Ground-space overlaps and the gap of a 4-state chain with a matrix-product ground state

On an infinite chain with the states |0⟩, |1⟩, |2⟩, |3⟩, Ω has amplitudes ⋯A(s₁)A(s₂)⋯, where
A(0) = [[2,−1], [−2,−1]]
A(1) = [[1,−1], [1,0]]
A(2) = [[1,−1], [2,0]]
A(3) = [[2,0], [1,1]]
In H = Σhᵢ, each h projects 2 adjacent sites on the kernel of their density matrix in Ω. Bound the bulk gap Δ.

All bounds are rounded outwards (lower ones down, upper ones up). Percentages come from the printed bounds.

The entries of A(s₁)A(s₂) give the 2-site states that occur in Ω:
(1,1): 6|00⟩ + |01⟩ + 3|03⟩ + 4|10⟩ − |12⟩ + |13⟩ + 4|20⟩ − |22⟩ + |23⟩ + 4|30⟩ + 2|31⟩ + 2|32⟩ + 4|33⟩
(1,2): −|00⟩ − 2|01⟩ − 2|02⟩ − |03⟩ − |11⟩ − |12⟩ − |13⟩ − |21⟩ − |22⟩ − |23⟩ − 2|30⟩ − 2|31⟩ − 2|32⟩
(2,1): −2|00⟩ − 3|01⟩ − 4|02⟩ − 5|03⟩ + 2|10⟩ + |11⟩ + |12⟩ + 2|13⟩ + 4|20⟩ + 2|21⟩ + 2|22⟩ + 4|23⟩ + 2|31⟩ + 3|32⟩ + 3|33⟩
(2,2): 3|00⟩ + 2|01⟩ + 2|02⟩ − |03⟩ − |10⟩ − |11⟩ − |12⟩ − 2|20⟩ − 2|21⟩ − 2|22⟩ − 2|30⟩ − |31⟩ − |32⟩ + |33⟩
They span 4 of 16 dimensions. Products of length 1 span all 2×2 matrices and 2 sites have exactly 4 zero-energy states. So on any longer stretch those differ only by their end indices, and Ω is the infinite chain's only one.

Lower bounds. Let εₘ be the least nonzero level of m consecutive terms with open ends. Terms more than 1 apart commute, so their products are ≥ 0, and ‖h‖ ≤ 1. Squaring the block and adding its translates, as Knabe did, then gives Δ ≥ (mεₘ − 1)/(m − 1), which no length below makes positive. Gosset and Mozgunov's weights j(m + 1 − j) on the terms give (25/21)(ε₄ − 1/5) at m = 4. A semidefinite program also finds a γ for which H² − γH splits into positive m-term pieces and positive distant products, so Δ ≥ γ.
m | largest matrix | εₘ ≥ | Gosset–Mozgunov | unknowns in the program | γ | seconds
2 | 64 | 0.2245 | none | 78 | 0.0706 | 0.06
3 | 256 | 0.2327 | none | 1830 | 0.2107 | 5
4 | 1024 | 0.2262 | 0.0311 | – | not run | 0.9

The transfer map E(X) = ΣA(s)XA(s)ᵀ is [[10,−4,−4,3], [1,0,−1,1], [1,−1,0,1], [10,3,3,2]] on X₁₁,X₁₂,X₂₁,X₂₂. From (x − 1)(x − 12)(x² + x − 8) = 0 its top eigenvalue is λ = 12, with left eigenvector L = [[4,−1], [−1,1]] and right R = [[31,5], [5,34]]. The next in modulus is −3.372, so the correlation length is 0.788.

Inner products of n-site ground states are entries of Eⁿ:
E²: [[122,−27,−27,28], [19,0,−1,4], [19,−1,0,4], [126,−37,−37,40]]
E³: [[1446,−377,−377,368], [229,−63,−64,64], [229,−64,−63,64], [1586,−347,−347,384]]
E⁴: [[17386,−4303,−4303,4320], [2803,−660,−661,688], [2803,−661,−660,688], [19006,−4845,−4845,4832]]
They fix δ = ‖G_XY G_YZ − G_XYZ‖, where G projects on the zero-energy states of adjacent stretches X, Y, Z. Following Fannes, Nachtergaele and Werner, cover the chain by blocks XY of m terms, s = |X| = |Z| sites apart. Each is at least εₘ(1 − G), and those projectors add up to an operator with gap at least 1 − 2δ. Averaging over the s placements gives Δ ≥ (s/m)εₘ(1 − 2δ):
2+1+2 sites: δ ≤ 0.72, no bound
2+2+2 sites: δ ≤ 0.116, Δ ≥ (2/3)·0.2327·0.768 ≥ 0.119
3+2+3 sites: δ ≤ 0.113, Δ ≥ (3/4)·0.2262·0.774 ≥ 0.131
Nachtergaele's martingale method instead sorts an excitation by the leftmost site Z at which it leaves the ground space. If YZ has n sites and m terms, X is infinite and δ√n < 1, then Δ ≥ εₘ(1 − δ√n)²/m:
∞+2+1 sites: δ ≤ 0.107, δ√3 ≤ 0.186, Δ ≥ 0.2245·0.814²/2 ≥ 0.0743
∞+3+1 sites: δ ≤ 0.0444, δ√4 ≤ 0.089, Δ ≥ 0.2327·0.911²/3 ≥ 0.0643
∞+4+1 sites: δ ≤ 0.00934, δ√5 ≤ 0.021, Δ ≥ 0.2262·0.979²/4 ≥ 0.0541

One site has density matrix [[910,223,99,446], [223,199,204,185], [99,204,240,159], [446,185,159,427]]/1776. A single mode Σₓe^(ikx)(Oₓ − ⟨O⟩)Ω is orthogonal to Ω, so Δ is at most its energy f/S, where f and S are the Fourier sums over all x of ⟨O₀†HOₓ⟩ and of the connected Cₓ = ⟨O₀†Oₓ⟩. Cₓ and S come from unrounded values. The 9 best distinct bounds from the |s⟩⟨t|, with k the best multiple of π/2 or π/3 for each O:
O | ⟨O⟩ | C₀, C₁, C₂ | f | k | S | Δ ≤
|0⟩⟨0| | 455/888 | 0.250, −0.00550, 0.0208 | 0.3139 + 0.01916 cos k | π | 0.3099 | 0.952
|0⟩⟨1| | 0.126 | 0.0963, 0.000375, 0.00570 | 0.1132 + 0.01050 cos k | π | 0.1099 | 0.935
|0⟩⟨2| | 33/592 | 0.132, −0.0196, 0.0137 | 0.1322 − 0.0004257 cos k | π | 0.2076 | 0.639
|0⟩⟨3| | 223/888 | 0.177, 0.0384, 0.00995 | 0.1759 + 0.03197 cos k | 0 | 0.2783 | 0.747
|2⟩⟨0| | 33/592 | 0.509, −0.0196, 0.0137 | 0.633 + 0.00131 cos k | π | 0.585 | 1.08
|2⟩⟨1| | 17/148 | 406/4107, −0.00235, 0.00451 | 0.152 + 0.00668 cos k | π | 0.114 | 1.28
|2⟩⟨3| | 53/592 | 0.232, 0.0144, 0.00142 | 0.310 + 0.0203 cos k | 0 | 0.263 | 1.26
|3⟩⟨0| | 223/888 | 0.449, 0.0384, 0.00995 | 0.690 + 0.0206 cos k | 0 | 0.550 | 1.30
|3⟩⟨2| | 53/592 | 0.127, 0.0144, 0.00142 | 0.1719 + 0.01622 cos k | 0 | 0.1581 | 1.19
Optimizing a plane wave of one tensor that replaces the A's on 1, 2, 3, 4 sites (12, 48, 192, 768 parameters, 4 s) gives Δ ≤ 0.2196, 0.2148, 0.2147, 0.2147 at k = π.

So 0.2107 ≤ Δ ≤ 0.2147, a width of 1.9% of the upper bound. Overlapping blocks reach 61% of the upper bound, and the martingale method 35%.